The order of the low levels of LiH₃⁴⁺ (line, R = 2.5 bohr)

Two electrons move in the continuum around fixed nuclei: H(1), Li, H(2) and H(3) lie on a line in that order, with spacing R, where R = 2.5. In atomic units Ĥ = h₁ + h₂ + 1/r₁₂, with h = −∇²/2 − 1/r_H(1) − 3/r_Li − 1/r_H(2) − 1/r_H(3). Energies omit the nuclear repulsion, 1/2.5 + 2·3/2.5 + 1/5 + 3/5 + 1/7.5 ≈ 3.733. The point group is C∞v, of whose rotations about the z axis only multiples of 45° are used to sort the states. Levels are numbered 1¹Σ⁺, 2¹Σ⁺, … in each sector. How much of their order can be proved?

Bounds are rounded outwards (lower ones down, upper ones up). Gaps come from the printed numbers.

The states of h below −1 are counted by the eigenvalues above 1 of its Birman–Schwinger kernel. Expanding that in 1540 Sturmians, with a bound on the rest, shows that eigenvalue number 19 is at most 0.962, so there are only 18: 8×σ + 4×π + δ. Gaussian orbitals |i⟩ approximate those, and 5×σ + π more allow for correlation. Bounds on their residuals prove h ≥ Σ eᵢ|i⟩⟨i| − 1(1 − P), where P projects on all 25. These are the main ones used below, with their radius about the centre of charge, their mean inverse distance from each kind of centre (which shows where they sit) and their e:

orbital | √⟨r²⟩ | ⟨1/r_H(1)⟩ | ⟨1/r_Li⟩ | ⟨1/r_H(2)⟩ | ⟨1/r_H(3)⟩ | e
1σ | 1.01 | 0.40 | 3.00 | 0.40 | 0.20 | −5.502
2σ | 1.75 | 0.29 | 0.62 | 0.90 | 0.30 | −2.388
3σ | 2.69 | 0.80 | 0.68 | 0.32 | 0.17 | −2.211
1π | 1.86 | 0.36 | 0.79 | 0.38 | 0.20 | −2.050
4σ | 2.8 | 0.23 | 0.53 | 0.66 | 0.54 | −1.804
5σ | 3.3 | 0.69 | 0.49 | 0.33 | 0.32 | −1.590
2π | 2.8 | 0.30 | 0.41 | 0.45 | 0.27 | −1.423

Without repulsion a configuration has its bare energy, the sum of its e. A state with an electron outside P is only known to lie above −5.502 − 1 = −6.502, a ceiling on every bound from these orbitals. Bazley's projection restores part of the repulsion: by Cauchy–Schwarz, 1/r₁₂ is at least the operator that is (Q r₁₂ Q)⁻¹ on a set Q of configurations and 0 elsewhere, so that replacement lowers every level. Here Q holds all 625 products, and the true Ĥ in the same space gives upper bounds (38 s). Each gap is relative to the level's distance below the one-electron ion at −5.500.

level | leading configuration (uncertified) | its bare energy | lower | upper | gap
1¹Σ⁺ | (1σ)² 96% | −5.502 − 5.502 = −11.004 | −9.434 | −9.267 | 4.4%
1³Σ⁺ | 1σ 2σ 89% | −5.502 − 2.388 = −7.890 | −7.399 | −7.390 | 0.48%
2¹Σ⁺ | 1σ 2σ 85% | −5.502 − 2.388 = −7.890 | −7.379 | −7.364 | 0.80%
2³Σ⁺ | 1σ 3σ 91% | −5.502 − 2.211 = −7.713 | −7.196 | −7.183 | 0.77%
3¹Σ⁺ | 1σ 3σ 85% | −5.502 − 2.211 = −7.713 | −7.161 | −7.135 | 1.6%
3³Σ⁺ | 1σ 4σ 69% | −5.502 − 1.804 = −7.306 | −6.933 | −6.924 | 0.63%
1³Π | 1σ 1π 92% | −5.502 − 2.050 = −7.552 | −6.924 | −6.904 | 1.4%
4¹Σ⁺ | 1σ 4σ 54% | −5.502 − 1.804 = −7.306 | −6.911 | −6.893 | 1.3%
1¹Π | 1σ 1π 85% | −5.502 − 2.050 = −7.552 | −6.885 | −6.852 | 2.4%
4³Σ⁺ | 1σ 5σ 71% | −5.502 − 1.590 = −7.092 | −6.698 | −6.658 | 3.5%
5¹Σ⁺ | 1σ 5σ 59% | −5.502 − 1.590 = −7.092 | −6.672 | −6.614 | 5.2%
2³Π | 1σ 2π 92% | −5.502 − 1.423 = −6.925 | −6.568 | −6.531 | 3.6%
2¹Π | 1σ 2π 90% | −5.502 − 1.423 = −6.925 | −6.564 | −6.523 | 4.0%

The same calculation puts every other level at −6.521 or above, so exactly 5·1 + 2·2 + 4·3 + 2·6 = 33 states lie lower, counting each level's spin and spatial degeneracy. The proved order is 1¹Σ⁺ < 1³Σ⁺ < 2¹Σ⁺ < 2³Σ⁺ < 3¹Σ⁺ < {3³Σ⁺, 1³Π, 4¹Σ⁺} < 1¹Π < {4³Σ⁺, 5¹Σ⁺} < {2³Π, 2¹Π}, with chains of overlapping enclosures in braces. Within braces, 3³Σ⁺ lies below 4¹Σ⁺. Repulsion puts 4¹Σ⁺ below 1¹Π, although 1σ 4σ starts 0.246 above 1σ 1π.

Separate Temple–Lehmann bounds with correlated Gaussians narrow 1¹Σ⁺ to [−9.2812951, −9.2812781], 1³Σ⁺ to [−7.392540, −7.392110] and 1³Π to [−6.90951, −6.90841]. That sharpens the order to 1¹Σ⁺ < 1³Σ⁺ < 2¹Σ⁺ < 2³Σ⁺ < 3¹Σ⁺ < 3³Σ⁺ < {4¹Σ⁺, 1³Π} < 1¹Π < {4³Σ⁺, 5¹Σ⁺} < {2³Π, 2¹Π}.

Where one configuration makes up at least half of both a triplet and a singlet of the same symmetry, the best of these enclosures test Hund's rule. The means are those of the pure configuration in each spin:

configuration | levels | ⟨r₁₂⟩ | ⟨1/r₁₂⟩ | singlet − triplet | lower level
1σ 2σ | 1³Σ⁺, 2¹Σ⁺ | 2.13, 2.08 | 0.561, 0.627 | [0.013110, 0.028540] | triplet
1σ 3σ | 2³Σ⁺, 3¹Σ⁺ | 2.10, 2.06 | 0.560, 0.656 | [0.022, 0.061] | triplet
1σ 4σ | 3³Σ⁺, 4¹Σ⁺ | 3.06, 3.03 | 0.441, 0.511 | [0.013, 0.040] | triplet
1σ 1π | 1³Π, 1¹Π | 1.70, 1.60 | 0.707, 0.821 | [0.02341, 0.05751] | triplet
1σ 5σ | 4³Σ⁺, 5¹Σ⁺ | 2.89, 2.88 | 0.442, 0.484 | [−0.014, 0.084] | undecided
1σ 2π | 2³Π, 2¹Π | 2.89, 2.89 | 0.403, 0.410 | [−0.033, 0.045] | undecided